Is there a gap in a qutrit chain with the moves 01 ↔ 10 and 11 ↔ 22?

Each site of an infinite chain has the states |0⟩, |1⟩, |2⟩, and H = Σhᵢ, where hᵢ acts on 2 consecutive sites as P₁ + P₂ + P₃, with orthogonal projectors on
P₁: 2|01⟩ − 3|10⟩
P₂: 2|11⟩ − |22⟩
P₃: the span of |00⟩, |21⟩
Bound Δ, the infimum of the positive spectrum over all finite defects and domain walls between zero-energy states.

All bounds are rounded outwards (lower ones down, upper ones up). The percentage width comes from the printed bounds, as does the percentage after “at least”, which is rounded down.

The moves conserve the count N(1) + N(2). Up to period 3, the repeating pattern on which no term acts is 02.

Upper bounds. H maps a finite defect in such patterns only to other shapes and positions of it, and any positive level among these is at least Δ (z is the Bloch phase per step, tried at ±1). A search of hundreds of defects for low levels gave these examples:
- …0202 121 0202… and …0202 1201 2020… form a closed class, which stays in place. On it 13H = [[35,−6], [−6,17]]. Here the lowest level is (26 − 3√13)/13 ≤ 1.168.
- …0202 1 0202… and …2020 1 2020… form a closed class, which stays in place. On it 13H = [[22,−6], [−6,4]]. Here the lowest level is (13 − 3√13)/13 ≤ 0.1680.
- …0202 2 2020…, …2020 11 2020…, …0202 11 0202… and …0202 101 2020… form a closed class, which travels in steps of 2. On it 65H = [[26,−26,−26,0], [−26,72,0,−30], [−26,0,162,−30z⁻¹], [0,−30,−30z,130]]. At z = 1 the lowest level is at most 0.1247, a root of 4225x⁴ − 25350x³ + 48396x² − 31064x + 3168.
- …0202 2020… reaches more than 1000 shapes. Keeping 3, 10, 40, 200, 1000 of them, always adding the narrowest neighbour (widths up to 3, 4, 11, 51, 251), and minimizing ⟨H²⟩/⟨H⟩, which ignores zero modes, gives Δ ≤ 0.221, 0.08658, 0.0864251, 0.0864251, 0.0864251.

On 3 sites, h₁+h₂ splits the strings on which it acts into connected classes:
000: 2
001 010 100: [[17,−6,0], [−6,13,−6], [0,−6,22]]/13, eigenvalues 7/13, 19/13, 2
002 (and 4 more with this spectrum): 1
011 022 101 110 220: [[72,−26,−30,0,0], [−26,13,0,0,0], [−30,0,65,−30,0], [0,0,−30,97,−26], [0,0,0,−26,13]]/65, characteristic polynomial x(4225x⁴ − 16900x³ + 21070x² − 8340x + 521), eigenvalues 0, 0.0763, 0.600, 1.40, 1.92
012 102: [[4,−6], [−6,9]]/13, eigenvalues 0, 1
111 122 221 (and 1 more with this spectrum): [[8,−2,−2], [−2,1,0], [−2,0,6]]/5, characteristic polynomial (x − 1)(25x² − 50x + 4), eigenvalues (5 − √21)/5, 1, (5 + √21)/5
201 210: [[4,−6], [−6,22]]/13, characteristic polynomial 13x² − 26x + 4, eigenvalues (13 − 3√13)/13, (13 + 3√13)/13

Lower bounds. Let εₘ be the least nonzero level of m consecutive terms with open ends. Terms more than 1 apart commute, so their products are ≥ 0, and ‖h‖ ≤ 1. Squaring the block and adding its translates, as Knabe did, then gives Δ ≥ (mεₘ − 1)/(m − 1), which no length below makes positive. More flexibly, a semidefinite program makes Σᵢⱼhᵢhⱼ/(m − |i − j|) − γΣhᵢ/m + Y⊗1 − 1⊗Y ≥ 0 on the block, where Y acts on the excited states of m − 1 terms, within each class of strings that they connect. Over all translates Y cancels and only distant products are missing, so H² ≥ γH and Δ ≥ γ.
m | largest matrix | εₘ ≥ | in the class of | unknowns in Y | γ | seconds
2 | 5 | 0.0762 | 011 | 4 | fails (≈ −0.83) | 0.02
3 | 10 | 0.0329 | 1120 | 38 | fails (≈ −0.081) | 0.03
4 | 22 | 0.0327 | 01120 | 231 | 0.08607 | 0.2
5 | 54 | 0.0331 | 112020 | 1275 | 0.0864176 | 1
6 | 123 | 0.0331 | 0112020 | – | not run | 0.2
7 | 281 | 0.0331 | 11202020 | – | not run | 0.5

What mattered at m = 5. Each version of that inequality is limited by a worst block state (uncertified), whose products at distance 0, 1, … add up to about the best γ, in units of its energy. With Y = 0 it has 1, 2, 33, 50, 14% of its energy on successive terms, whereas Y forces equal shares.
version | % of its energy in the leading parts of h | products by distance | γ
Y = 0 | P₁: 50, P₃: 35, P₂: 15 | 1.000, −1.226, 0.032, ≈0, ≈0 | none
no products beyond distance 1 | P₁: 39, P₂: 36, P₃: 25 | 1.000, −1.243 | none
full | P₁: 54, P₂: 40, P₃: 6 | 1.0000, −1.0687, 0.1334, 0.0217, ≈0 | 0.0864176

So 0.0864176 ≤ Δ ≤ 0.0864251, a width of 0.0087% of the upper bound. The level ε₇ ≤ 0.0332, with ≈0, ≈0, <1, <1, 30, 53, 17% of its energy on successive terms, lies at least 61% below Δ: the ends put it inside the bulk gap.